Using the spin of an open shell in a 2-RDM bound: 6 electrons in 6 orbitals of the triplet O=C(F)[C]S with its C2–F bond stretched to 3.40 Å

The triplet C₂HFOS (SMILES O=C(F)[C]S, with its heavy atoms numbered from the left), with its C2–F bond stretched from 1.36 to 3.40 Å. It lies in the xy plane. Bond lengths in Å: O–C2 1.21; C2–C4 1.39; C4–S 1.66. We keep 6 electrons in 6 localized ROHF/6-31G* orbitals of the triplet, and freeze the other 40. Filled in the mean field: 1 = p(F), 2 = πz(O–C2). Half filled: 3 = sp(C4), 4 = pz(C2) + pz(C4) − pz(S). Empty: 5 = σ*(O–C2–F), 6 = πz*(O–C2–C4).

H = Σ h_pq E_pq + ½ Σ (pq|rs)(E_pq E_rs − δ_qr E_ps), where E_pq = a_p†a_q + b_p†b_q, and a and b annihilate up and down electrons. Our bounds are for this finite model, defined by these rounded integrals, with h_pq = h_qp, (pq|rs) = (qp|rs) = (rs|pq) and all others zero. Repulsion integrals under 3 were replaced by their mean field. All energies are in millihartree.
h11 = −1623, h22 = −2200, h33 = −1780, h44 = −1732, h55 = −1852, h66 = −1701, h13 = 40, h15 = −127, h24 = 6, h26 = 2, h35 = 55, h46 = 127
(11|11) = 650, (11|22) = 177, (11|33) = 162, (11|44) = 157, (11|55) = 289, (11|66) = 191, (22|22) = 623, (22|33) = 240, (22|44) = 301, (22|55) = 446, (22|66) = 452, (33|33) = 590, (33|44) = 415, (33|55) = 256, (33|66) = 346, (44|44) = 406, (44|55) = 288, (44|66) = 372, (55|55) = 499, (55|66) = 432, (66|66) = 494
(13|13) = 8, (15|15) = 117, (16|16) = 4, (24|24) = 50, (25|25) = 13, (26|26) = 102, (34|34) = 26, (35|35) = 11, (36|36) = 14, (45|45) = 4, (46|46) = 90, (56|56) = 21
(11|13) = 45, (11|15) = −171, (11|24) = 5, (11|26) = −17, (11|35) = −18, (11|46) = −18, (22|13) = −16, (22|15) = 103, (22|24) = −87, (22|26) = 74, (22|35) = −27, (22|46) = −113, (33|13) = −30, (33|15) = 41, (33|24) = 41, (33|26) = −16, (33|35) = 40, (33|46) = 92, (44|13) = −23, (44|15) = 56, (44|24) = 29, (44|26) = −13, (44|35) = 15, (44|46) = 49, (55|13) = −4, (55|15) = 84, (55|24) = −16, (55|26) = −20, (55|35) = −17, (55|46) = −86, (66|13) = −18, (66|15) = 101, (66|24) = 10, (66|26) = −44, (66|35) = −3, (66|46) = −56
(12|25) = 4, (12|56) = −3, (13|15) = −22, (13|46) = −5, (14|56) = −4, (15|24) = −4, (15|26) = −8, (15|35) = 3, (15|46) = −27, (16|45) = −3, (16|56) = 8, (23|34) = 3, (24|26) = −62, (24|35) = 10, (24|46) = 26, (25|56) = −4, (26|35) = −8, (26|46) = 3, (34|36) = 17, (35|46) = 19, (45|56) = −8

How cheaply can we narrow the window on the energy E of the lowest triplet, and how much comes from its spin alone? The variational 2-RDM (two-electron reduced density matrix) lower bound, or bootstrap, is a semidefinite program. Its unknowns are the one- and two-body moments (expectation values), and it minimizes ⟨H⟩ under conditions that the true state meets. The moments that it finds, the minimizer, need not be those of any state. They can be taken real, and averaged over spin rotations and the changes of orbitals' signs that leave H unchanged. For an open shell, averaging over rotations makes the program smaller but the bound weaker. We start with the sum rules ⟨N⟩ = 6, ⟨E_pq N⟩ = 6⟨E_pq⟩ and ⟨S²⟩ = 2, and with ⟨O†O⟩ ≥ 0 for every O that removes two electrons (the P condition), adds two (Q) or moves one (G). Our plan from the start is to take the state with Sz = S in place of the average over rotations. In the first step we compare that with some cheap conditions, and then we set a target for the gap. At each later step we try further conditions, going on to larger ones, up to a limit, if none gains much. We shortlist them by their results, and from that list keep the cheapest that meets the target, or else the cheapest that gains at least three quarters as much as the best.

For orbital 1, say, α1 = a1†a1, β1 = b1†b1, α1′ = 1 − α1, n1 = E11, m1 = 2 − n1, q1 = n1 − 1, S1 is its spin, and s1 and d1 project on single and double occupation. A configuration lists the number of electrons in each orbital. The upper bound comes from a trial state, here the lowest triplet eigenvector, at −7182.13. Its main configurations, with their weights rounded down, are 221100 76.2%, 121110 10.0%, 021120 5.7%, 122100 2.6%, 022110 0.79%, 201102 0.78%. Numbers are computed in floating point unless they are called proved. Proved bounds are rounded outwards. Unproved energies and gains can be off by 1 in their last digit, as we round them so that they add up. Working uses the printed numbers, an expectation value given without working uses the unrounded moments, and a 0 may be a small number rounded.

Step 1. P, Q and G give −7202.19, which leaves a gap of 20.06. We show a few of the moments, rounded, in units of 10⁻³. We mostly pick ones that differ a lot from the trial state's, or that a test below depends on.
moment | meaning | trial state | minimizer
d6 | πz*(O–C2–C4) doubly occupied | 10 | 28
m1 | holes in p(F) | 285 | 422
q4 | excess electrons in orbital 4 | 1 | 83
S1·S3 | spin correlation of p(F) and sp(C4) | 16 | 74
S4·S6 | spin correlation of orbital 4 and πz*(O–C2–C4) | −4 | −36
E51 | an electron from p(F) to σ*(O–C2–F) | 271 | 202
E64 | an electron from orbital 4 to πz*(O–C2–C4) | 48 | −22
Against the trial state, the minimizer changes the terms of H that move no electrons by +34.2. Among the others, it saves most on moving an electron from orbital 4 to πz*(O–C2–C4) (−15.9), then an electron from p(F) to σ*(O–C2–F) (−11.1), then an electron from sp(C4) to σ*(O–C2–F) (−6.8).

In this step we search separately for inequalities that involve the total spin, and reserve up to two numbered tests for them, even if other kinds of test promise more. To find the other numbered tests, we scan thousands of simple inequalities at the minimizer, and pick a few that it breaks, favouring short ones with a large estimated gain.

(1) While πz*(O–C2–C4) holds one electron, the other orbitals have spin ½ or 3/2, to make 1 in all. Then S6·S = ½(S² + S6² − (S − S6)²) is 1 or −½. So S6·S ≥ −½ s6.
⟨S6·S⟩ = ⟨¾ s6 + S1·S6 + S2·S6 + S3·S6 + S4·S6 + S5·S6⟩ = ¾(9) + 4 + (−1) + (−16) + (−36) + (−2) ≈ −44
⟨½ s6 + S6·S⟩ = ½(9) + (−44) = −39.5, which is impossible. The trial state gives 33. Mixing in 39.5/72.5 ≈ 54% of the trial state would repair it, so alone it can close at most that much of the gap.

(2) W = 2 S4·S6 + S3·S6 vanishes unless πz*(O–C2–C4) has an unpaired electron. If only orbital 4 has one too, W ≥ −3/2, and if only 3 has, W ≥ −¾. If both have, W is ¾ in the quartet and −¾ ± ½√3 in the doublets. So, rounding down, W ≥ −(13/8) s6.
⟨(13/8) s6 + 2 S4·S6 + S3·S6⟩ = (13/8)(9) + 2(−36) + (−16) ≈ −73, which is impossible. The trial state gives 39. So alone it can close at most 73/112 ≈ 65% of the gap.

(3) X = β4 + β6 − α6 takes integer values, so X(X − 1) ≥ 0.
⟨½X(X − 1)⟩ = ⟨α6 − β4α6 + β4β6 − α6β6⟩ = 33 − 25 + 1 − 28 = −19, which is impossible. The trial state gives 10.5. So alone it can close at most 19/29.5 ≈ 64% of the gap.

Erdahl's T1 condition is ⟨O†O + OO†⟩ ≥ 0 for any sum O of products of three annihilators. The three-body terms cancel. T2 is like T1, but for products of a creator followed by two annihilators. T2′ extends T2 by letting each of its two squares add its own single annihilators, on any of the same orbitals, to O. Braces limit O to some orbitals. Three sets in braces give the orbitals for each of O's three factors. Doublet or quartet limits O to that spin. We can ask that a few orbitals have a positive reduced density matrix, with only the electron numbers and spins that the other orbitals can complete. Its higher moments are new unknowns, shared with any other condition on those orbitals.
A condition's cost is its number of Lagrange multipliers: one for an equation or inequality, and r(r + 1)/2 for each spin block with r rows, which makes 2034 for P, Q and G. Its least eigenvalue is that of its matrix at the current minimizer, in the moments' units, with a row for each distinct product of operators. Its gain is the rise in the bound when we add it and solve again. A density matrix has a row for each allowed state. Higher moments are chosen to make the least eigenvalue as large as possible, even where kept conditions share them.
Instead of averaging over rotations, we can take the member |ψ⟩ of the multiplet with Sz = S. Its up and down moments are then separate unknowns, the sum rules say that N↑ − 4, N↓ − 2 and S₊ = Σ a_p†b_p annihilate it, and each block has one change in Sz instead of one spin.
To search for good orbitals for a type of condition, we estimate the gains of many choices, solve with up to three of the most promising, and list the best. Other candidates may just take the orbitals of a numbered test. In all we solve with 17 conditions, and list 10.
condition | cost | least eigenvalue | gain
(2) alone | 1 | – | 1.83
(1) alone | 1 | – | 0.80
(3) alone | 1 | – | 1.70
(3) for every choice of orbitals | 30 | – | 1.70
density matrix of {3,4,6} | 103 | −1.8 | 3.38
T1 on {4,6}{2,4,6}{2,3,4,5} | 328 | −19 | 5.17
T2′ on {2,4,6} | 606 | −21 | 3.61
doublet T1 on {3,4,6}{3,5,6}{1,2,4,6} | 990 | −33 | 6.52
T2 on {1,4,5,6}†{6}{1,2,3,4,5} | 1030 | −24 | 3.14
P, Q and G for Sz = S | 5772 | – | 14.22
Taking Sz = S gains most in this table, but we put a low cap on the others' cost. Adding all of T1 instead would gain 11.56 at a cost of 2695. As planned, we take Sz = S from now on, and the gap falls to 5.84. We set a target of 0.7.

Step 2. The unit is now 10⁻⁴.
moment | meaning | trial state | minimizer
q4 | excess electrons in orbital 4 | 11 | 425
m2n6 | holes in πz(O–C2) times electrons in πz*(O–C2–C4) | 588 | 791
α1 − β1 | spin density of p(F) | 631 | 1138
α4 − β4 | spin density of orbital 4 | 9648 | 9068
E64 | an electron from orbital 4 to πz*(O–C2–C4) | 477 | 207

The negative eigenvalues of the whole T1 matrix, over spin orbitals, add up to −2200 in those units, with most weight on products of the orbitals 256 (14%), 255 (8%), 246 (6%) and 236 (6%). Those of T2 add up to −8885, led by 4†26 (4%), 6†46 (4%), 2†46 (3%) and 1†25 (3%).

(4) X = α4 + α6 − β2′ takes integer values, so X(X − 1) ≥ 0.
⟨½X(X − 1)⟩ = ⟨β2′ − β2′α4 − β2′α6 + α4α6⟩ = 440 − 306 − 274 + 102 = −38, which is impossible. The trial state gives 4.4.

(5) This tests the amplitude for moving a pair from πz(O–C2) to πz*(O–C2–C4) with the T2 operators u = a2†a4a6, v = b4†b2a4 and w = b6†b2a4, writing (u,v) for ⟨u†v + vu†⟩.
(u,u) = ⟨α2′α4α6 + α2α4′α6′⟩ = ⟨1 − α2′ − α4 − α6 + α2′α4 + α2′α6 + α4α6⟩ = 10000 − 215 − 9746 − 353 + 101 + 214 + 102 = 103
(v,v) = ⟨β2α4β4′ + β2′α4′β4⟩ = ⟨α4 − β2′α4 + β2′β4 − α4β4⟩ = 9746 − 306 + 281 − 565 = 9156
(w,w) = ⟨β2α4β6′ + β2′α4′β6⟩ = ⟨α4 − β2′α4 + β2′β6 − α4β6⟩ = 9746 − 306 + 174 − 117 = 9497
(u,v) = ⟨−a6†b4†b2a2⟩ = −840
(u,w) = ⟨−a6†b6†b2a2⟩ = 1086
(v,w) = ⟨b6†b4β2′ − b6†b4α4⟩ = −130 − (−213) = 83
For O = 10u + v − w, (O,O) = 100(103) + 9156 + 9497 + 20(−840) − 20(1086) − 2(83) = −9733, which is impossible. The trial state gives 1232.

Spin-resolved P, Q and G count only the part of O|ψ⟩ whose spin equals its Sz = M ≥ 0. With O′ = [S₊, O] and O″ = [S₊, O′], its squared norm is ⟨O†O⟩ − ⟨O′†O′⟩/(2M + 2) + ⟨O″†O″⟩/(2(2M + 2)(2M + 3)).
We solve with 16 conditions, and list 11.
condition | cost | least eigenvalue | gain
(4) for every choice of orbitals | 60 | – | 0.11
T2 on {2,4} | 116 | −16 | 0.01
(5) for every choice of orbitals | 120 | – | 0.33
density matrix of {2,4,6} | 205 | – | 1.11
T2 on {2,6}†{2,4}{2,6} | 462 | −68 | 0.34
T1 on {2,4,5,6} | 620 | −127 | 1.34
T2′ on {2,4,6}†{4}{2,6} | 642 | −101 | 0.41
T1 on {2,6}{4,6}{1,4,5,6} | 812 | −164 | 1.46
spin-resolved Q | 906 | −12 | 0.06
spin-resolved P | 906 | −12 | 0.05
spin-resolved G | 3960 | −77 | 0.58
We keep the density matrix of {2,4,6}, and the gap falls to 4.73.

Step 3.
moment | meaning | trial state | minimizer
q3 | excess electrons in sp(C4) | 369 | 439
q4 | excess electrons in orbital 4 | 11 | 332
q4n5 | excess electrons in orbital 4 times electrons in σ*(O–C2–F) | −44 | 285
α1 − β1 | spin density of p(F) | 631 | 1106
α4 − β4 | spin density of orbital 4 | 9648 | 9229

The negative eigenvalues of T1 add up to −1792, led by 256 (19%), 255 (9%), 125 (7%) and 236 (5%). Those of T2 add up to −7297, led by 1†25 (5%), 5†15 (4%), 2†25 (3%) and 6†15 (3%).

(6) This tests the amplitude for moving an electron from sp(C4) to σ*(O–C2–F) with the T2 operators u = b2†a3b3 and v = b2†a3b5.
(u,u) = ⟨β2′α3β3 + β2α3′β3′⟩ = ⟨1 − β2′ − α3 − β3 + β2′α3 + β2′β3 + α3β3⟩ = 10000 − 428 − 9860 − 579 + 344 + 47 + 452 = −24, which is already impossible
(v,v) = ⟨β2′α3β5 + β2α3′β5′⟩ = ⟨1 − β2′ − α3 − β5 + β2′α3 + β2′β5 + α3β5⟩ = 10000 − 428 − 9860 − 1321 + 344 + 258 + 1319 = 312
(u,v) = ⟨−b5†b3 + b5†b3β2′ + b5†b3α3⟩ = −(−650) + (−81) + (−648) = −79
For O = 4u + v, (O,O) = 16(−24) + 312 + 8(−79) = −704, which is impossible. The trial state gives 157. So alone it can close at most 704/861 ≈ 82% of the gap.

(7) X = α1′ + β3 + β4 − α5 takes integer values, so X(X − 1) ≥ 0.
⟨½X(X − 1)⟩ = ⟨α5 + α1′β3 + α1′β4 − α1′α5 + β3β4 − β3α5 − β4α5⟩ = 1258 + 93 + 175 − 1102 + 15 − 234 − 243 = −38, which is impossible. The trial state gives 9.9. So alone it can close at most 38/47.9 ≈ 79% of the gap.

We solve with 24 conditions, and list 12. From a long list like this one we also drop some at random, but never the best of all.
condition | cost | least eigenvalue | gain
(6) alone | 1 | – | 0.09
(7) alone | 1 | – | 0.06
(6) for every choice of orbitals | 120 | – | 0.09
T2 on {2,4,6}†{1,5}{1,5} | 252 | −112 | 0.38
T1 on {1,5}{2,6}{4,6} | 462 | −155 | 1.00
T2′ on {2,4,6}†{1,5}{1,5} | 662 | −113 | 0.39
T1 on {2,6}{4,6}{1,4,5,6} | 812 | −155 | 1.00
spin-resolved Q | 906 | −28 | 0.05
spin-resolved P | 906 | −27 | 0.02
T1 on {2,3,4,5,6} | 2660 | −130 | 1.63
spin-resolved G | 3960 | −58 | 0.35
T1 on {1,3,5}{4,5,6}{1,2,3,4} | 4898 | −158 | 2.26
We keep T1 on {1,3,5}{4,5,6}{1,2,3,4}, and the gap falls to 2.47.

Step 4.
moment | meaning | trial state | minimizer
q4 | excess electrons in orbital 4 | 11 | 156
m2n5 | holes in πz(O–C2) times electrons in σ*(O–C2–F) | 173 | 511
α1 − β1 | spin density of p(F) | 631 | 808
α4 − β4 | spin density of orbital 4 | 9648 | 9449
E64 | an electron from orbital 4 to πz*(O–C2–C4) | 477 | 374
Against the trial state, the minimizer changes the terms of H that move no electrons by +3.87. Among the others, it saves most on moving an electron from orbital 4 to πz*(O–C2–C4) (−1.46), then an electron from sp(C4) to σ*(O–C2–F) (−1.15), then an electron from πz(O–C2) to πz*(O–C2–C4) (−1.07).

The negative eigenvalues of T1 add up to −378, led by 256 (15%), 125 (11%), 246 (6%) and 255 (6%). Those of T2 add up to −2126, led by 5†15 (5%), 1†25 (4%), 6†26 (3%) and 5†56 (3%).

We solve with 12 conditions, and list 9.
condition | cost | least eigenvalue | gain
spin-resolved P | 906 | −1.2 | 0.00
spin-resolved Q | 906 | −0.49 | 0.00
T2 on {2,4,6}†{1,3}{1,3,5} | 1212 | −35 | 0.22
T2′ on {4,6}†{1,3,5}{1,3,5} | 1232 | −39 | 0.15
T2 on {1,5,6} | 1422 | −16 | 0.01
spin-resolved G | 3960 | −20 | 0.09
all of T1 | 8610 | −54 | 0.96
T2′ on {1,4,5,6} | 9912 | −44 | 0.19
T2 on {1,2,3,4,5,6}†{1,5}{1,2,4,5} | 11436 | −67 | 0.32
We keep all of T1, and the gap falls to 1.51.

Step 5.
moment | meaning | trial state | minimizer
q4 | excess electrons in orbital 4 | 11 | 119
m2n5 | holes in πz(O–C2) times electrons in σ*(O–C2–F) | 173 | 391
α1 − β1 | spin density of p(F) | 631 | 768
α4 − β4 | spin density of orbital 4 | 9648 | 9502
E64 | an electron from orbital 4 to πz*(O–C2–C4) | 477 | 407

The negative eigenvalues of T2 add up to −682, led by 5†15 (9%), 6†26 (5%), 1†15 (5%) and 5†55 (4%).

We solve with 12 conditions, and list 11.
condition | cost | least eigenvalue | gain
density matrices of {1,2,3}, {1,2,4}, {1,2,5} and {1,2,6} | 820 | – | 0.04
spin-resolved P | 906 | −0.01 | 0.00
spin-resolved Q | 906 | −0.01 | 0.00
T2 on {2,4,6}†{1,3}{1,3,5} | 1212 | −17 | 0.11
spin-resolved G | 3960 | −9.7 | 0.05
T2′ on {1,2,5,6} | 9912 | −11 | 0.02
T2 on {1,2,3,4,5,6}†{1,5}{1,2,4,5} | 11436 | −37 | 0.18
T2′ on {1,2,5,6}†{1,2,4,5,6}{1,2,4,5,6} | 24290 | −47 | 0.44
T2 on {1,2,4,5,6}†{1,2,5,6}{1,2,4,5,6} | 31620 | −39 | 0.33
T2′ on {1,2,3,4,5,6}†{1,2,5,6}{1,2,4,5,6} | 50532 | −66 | 0.93
T2 on {1,2,4,5,6}†{1,2,3,4,5,6}{1,2,3,4,5,6} | 70980 | −61 | 0.72
We keep T2′ on {1,2,3,4,5,6}†{1,2,5,6}{1,2,4,5,6}, and the gap falls to 0.58.

That meets the target. All three spin-resolved conditions, in place of our additions, would leave 5.20. Leaving out each addition in turn would lose 0.01, 0.00, 0.19 and 0.93. So T1 on {1,3,5}{4,5,6}{1,2,3,4}, the costliest that the target can spare, could now be dropped, which would save 4898 and leave a gap of 0.58. For comparison, P, Q and G for Sz = S would leave 1.69 with all of T1 at a cost of 8610, or 0.26 with all of T2′ at a cost of 109632.

For the conditions that we kept, the Lagrange multipliers write H as a constant plus terms with nonnegative expectation values (a sum-of-squares certificate, too long to print). Rounding them and the trial state, checking in exact arithmetic and rounding the result outwards proves −7182.71 ≤ E ≤ −7182.13.
Evaluating the certificate in the trial state shows where the remaining gap is, rounded so as to add up: 0.02 in P, 0.03 in Q, 0.13 in G, 0.01 in the density matrix of {2,4,6}, 0.15 in all of T1 and 0.24 in T2′ on {1,2,3,4,5,6}†{1,2,5,6}{1,2,4,5,6}. The other condition has under 0.01.